Ground-state phase diagram of the hard-core lattice gas on the centred rectangular lattice

The infinite centred rectangular lattice consists of the integer points (x, y) with x + y even, with metric R² = x² + 2y². Each site has an occupation n = 0 or 1, and H = Σ V nᵢnⱼ − Σ μ nᵢ, counting each pair once, with couplings labelled by symmetry class. No two particles may form a pair of class 1.

class | R² | example | pairs per site
1 | 3 | (0,0) to (1,1) | 2
2 | 4 | (0,0) to (2,0) | 1
4 | 11 | (0,0) to (3,1) | 2
5 | 12 | (0,0) to (2,2) | 2

Bound the ground-state energy per site, E₀, for all real V₂, V₄, V₅ and μ.

With spatial averages θ = ⟨n⟩ and P = ⟨nᵢnⱼ⟩, the energy per site is E = −μθ + V₂P₂ + 2V₄P₄ + 2V₅P₅. An inequality that holds in every state of a small cluster can be averaged over all the cluster's symmetry images. That makes it a linear constraint on these moments in any configuration, periodic or not. Below, a, b, c, … are the values on a cluster's sites, in order, and brackets give the classes of their pairs.

On the triangle a (−2,0), b (0,0), c (1,1) [bc excluded; ab in class 2; ac in 4], the integer N = b+c−a has ⟨N⟩ = θ and ⟨N²⟩ = 3θ − 2P₂ − 2P₄, so N(N−1) ≥ 0 gives L₁ = θ − P₂ − P₄ ≥ 0.
On the triangle a (1,−1), b (0,0), c (3,1) [ab excluded; bc in 4; ac in 5], (a+b−c)(a+b−c−1) ≥ 0 gives L₂ = θ − P₄ − P₅ ≥ 0.
On a (−1,−1), b (0,0), c (2,0), d (1,1) [ab, bd, cd excluded; bc in 2; ac in 4; ad in 5], N = a+b+c+d has ⟨N⟩ = 4θ and ⟨N²⟩ = 4θ + 2P₂ + 2P₄ + 2P₅, so (N−1)(N−2) ≥ 0 gives L₃ = 1 − 4θ + P₂ + P₄ + P₅ ≥ 0.
On the parallelogram a (0,0), b (2,0), c (−1,1), d (1,1) [ac, ad, bd excluded; ab, cd in 2; bc in 4], N = a+b+c+d has ⟨N⟩ = 4θ and ⟨N²⟩ = 4θ + 4P₂ + 2P₄, so (N−1)(N−2) ≥ 0 gives L₄ = 1 − 4θ + 2P₂ + P₄ ≥ 0.

These, with the obvious P₂ ≥ 0, P₄ ≥ 0 and P₅ ≥ 0, enclose a polytope with 6 vertices. As E is linear, its least value at a vertex bounds E₀ from below.

vertex | k with Lₖ = 0 | θ | P₂ | P₄ | P₅ | E
I | 1, 2 | 0 | 0 | 0 | 0 | 0
II | 1, 2, 3, 4 | 1/2 | 1/2 | 0 | 1/2 | (V₂ + 2V₅ − μ)/2
III | 1, 3 | 1/3 | 1/3 | 0 | 0 | (V₂ − μ)/3
IV | 1, 2, 3, 4 | 1/3 | 0 | 1/3 | 0 | (2V₄ − μ)/3
V | 2, 4 | 1/4 | 0 | 0 | 1/4 | (2V₅ − μ)/4
VI | 3, 4 | 1/4 | 0 | 0 | 0 | −μ/4

Periodic structures realize these:
I: the empty lattice.
II: particles only where x ≡ 0 mod 2 (2-site cell).
III: particles only where y ≡ 0 mod 3 (3-site cell).
IV: particles only where x ≡ 0 mod 3 (3-site cell).
V: particles only at (0,0), with periods (2,2), (2,−2) (4-site cell).
VI: particles only where x ≡ 0 mod 4 (4-site cell).

As all 6 are realized, the bound is always exact. A realized vertex is a ground state wherever no adjacent vertex (in brackets) is lower, for example:
IV: μ ≥ 2V₄ (I), 3V₂ + 6V₅ ≥ 4V₄ + μ (II), V₂ ≥ 2V₄ (III), 6V₅ + μ ≥ 8V₄ (V), μ ≥ 8V₄ (VI).
V: μ ≥ 2V₅ (I), 2V₂ + 2V₅ ≥ μ (II), 8V₄ ≥ 6V₅ + μ (IV), V₅ ≤ 0 (VI).
VI: μ ≥ 0 (I), 2V₂ + 4V₅ ≥ μ (II), 4V₂ ≥ μ (III), 8V₄ ≥ μ (IV), V₅ ≥ 0 (V).

The last table starts from the box in which each moment has its own range, and admits the Lₖ by cluster size. It counts the region's vertices and those that a structure realizes. The searches whose results were kept took under 0.01 s, with candidate clusters and inequalities already listed.

inequalities | vertices | realized | relative volume
none | 16 | 1 | 987
up to 3 sites | 6 | 1 | 82.3
up to 4 sites | 6 | 6 | 1.00